Weighted cluster bounds for the spinless t–V model on the chain at n = 1/2

Spinless fermions move on an infinite one-dimensional lattice. The bonds are j–(j+1). Each site has two bonds.

  H = Σ_bonds [−t T_ij + V q_i q_j],

with T_ij = c†_i c_j + h.c. and q_i = n_i − ½. Here t = 1 and V = −1. There are n = 1/2 fermions per site, and e is the ground-state energy per site. How well do clusters of 2 to 14 sites bound e from below?

Bounds are rounded outwards (lower ones down, upper ones up). Unless stated otherwise, gaps and percentages come from the printed numbers.

Single bonds. First write H as a sum of two-site operators h.
  1 per cell: h = −T_12 − q_1 q_2. With N = 0 to 2 fermions the lowest levels are −0.25, −0.75 and −0.25.
The minima add, so e ≥ −0.75.

Upper bounds come from trial states. Uncorrelated sites, filled at random, have energy 0. A Hartree–Fock state with about equal densities on all sites gives e ≤ −0.53529. Matrix-product states of bond dimension 16 and 40 give e ≤ −0.54898 and −0.54903. A gap is the distance from a lower bound to −0.54903, relative to the energy 0.54903 gained over the uncorrelated sites.

Anderson's clusters. Averaging a ground state over the lattice's symmetries keeps its energy and gives equivalent terms equal means. So if a cluster operator h has the same total coefficient, for each type of term, as one cell of H, then e = ⟨h⟩, which is at least the lowest level λ of h over all sectors of particle number. Particle–hole symmetry makes a chemical potential unnecessary. A cluster's means refer to the lowest state of h, or to a mixture if there are several. The table gives the lower bound on e when each total is shared equally, and when the shares are optimized.
row | sites | bonds | largest sector | equal weights | optimized | gap | seconds
(a) | 0 1 2 | 2 | 3 | −0.59308 | −0.59308 | 8.0% | <0.1
(b) | 0 1 2 3 | 3 | 6 | −0.60657 | −0.59308 | 8.0% | <0.1
(c) | 0 1 2 3 4 | 4 | 10 | −0.57549 | −0.56827 | 3.5% | <0.1
(d) | 0 1 2 3 4 5 | 5 | 20 | −0.58136 | −0.56826 | 3.5% | <0.1
(e) | 0 1 2 3 4 5 6 | 6 | 35 | −0.56802 | −0.55978 | 2.0% | <0.1
(f) | 0 1 2 3 4 5 6 7 | 7 | 70 | −0.57129 | −0.55978 | 2.0% | 0.1
(g) | 0 1 2 3 4 5 6 7 8 | 8 | 126 | −0.56386 | −0.55589 | 1.2% | 0.1
(h) | 0 1 2 3 4 5 6 7 8 9 | 9 | 252 | −0.56594 | −0.55589 | 1.2% | 0.3
(i) | 0 1 2 3 4 5 6 7 8 9 10 11 | 11 | 924 | −0.56264 | −0.55379 | 0.87% | 0.8
(j) | 0 1 2 3 4 5 6 7 8 9 10 11 12 13 | 13 | 3432 | −0.56041 | −0.55253 | 0.64% | 4
With equal weights (b), (d), (f) and (h) each lose to some smaller cluster. Optimized, (e) with 7 sites beats every equal-weight row.

Number the sites as listed, from 1. Row (b) has bonds 12 23 34. Its optimized weights round to
  h = −0.58(T_12 + T_34)/2 − 0.42 T_23 − 0.7(q_1 q_2 + q_3 q_4)/2 − 0.3 q_2 q_3.
With 0, 1, 2, … fermions the lowest levels are about −0.25, −0.53, −0.593, −0.53, −0.25. The proved minimum gives e ≥ −0.59310. A separate certificate, not shown, has less rounded coefficients, and its own minimum over all particle numbers gives −0.59308.

Row (c) has bonds 12 23 34 45. Its optimized weights round to
  h = −0.36(T_12 + T_45)/2 − 0.64(T_23 + T_34)/2 − 0.39(q_1 q_2 + q_4 q_5)/2 − 0.61(q_2 q_3 + q_3 q_4)/2.
The levels are about −0.25, −0.48, −0.568, −0.568, −0.48, −0.25. The proved minimum gives e ≥ −0.56828. A separate certificate with less rounded coefficients gives −0.56827.

Row (g) has bonds 12 23 34 45 56 67 78 89. In its certificate, h is the sum over rows of the coefficient times the average of the operators.
operators | equal share | mean at equal shares (uncertified) | optimized coefficient, rounded
T_ij, total −1:
  T_12, T_89 | 1/4 | 0.77 | −0.08
  T_23, T_78 | 1/4 | 0.58 | −0.2
  T_34, T_67 | 1/4 | 0.64 | −0.32
  T_45, T_56 | 1/4 | 0.61 | −0.4
q_i q_j, total −1:
  q_1 q_2, q_8 q_9 | 1/4 | −0.13 | −0.09
  q_2 q_3, q_7 q_8 | 1/4 | −0.06 | −0.2
  q_3 q_4, q_6 q_7 | 1/4 | −0.08 | −0.32
  q_4 q_5, q_5 q_6 | 1/4 | −0.07 | −0.39
The levels are about −0.25, −0.41, −0.49, −0.539, −0.556, −0.556, −0.539, −0.49, −0.41, −0.25. The proved minimum gives e ≥ −0.55591. A separate certificate with less rounded coefficients gives −0.55589. Equal weights let ⟨T_12⟩ exceed ⟨T_23⟩ by 0.19, and the optimum brings both to about 0.63.

Reweighting (g) gains 0.00797, or 54% of its gap at equal weights. By the unrounded bounds of separate runs, reweighting only T_ij gives 91% of that gain and only q_i q_j gives 68%.

The gap 0.00686 of (g) splits among the terms of H by the difference of their uncertified means:
term | coefficient per site | mean in the bound | in the best trial state | part of the gap
T_ij | −1 | 0.6325 | 0.6214 | 0.0111
q_i q_j | −1 | −0.0766 | −0.0724 | −0.0042

Result: −0.55253 ≤ e ≤ −0.54903, a gap of 0.64%. The lower bound comes from row (j), by a separate certificate that is not shown. The best mean-field energy found, −0.53529, is too high by 0.01374 to 0.01724.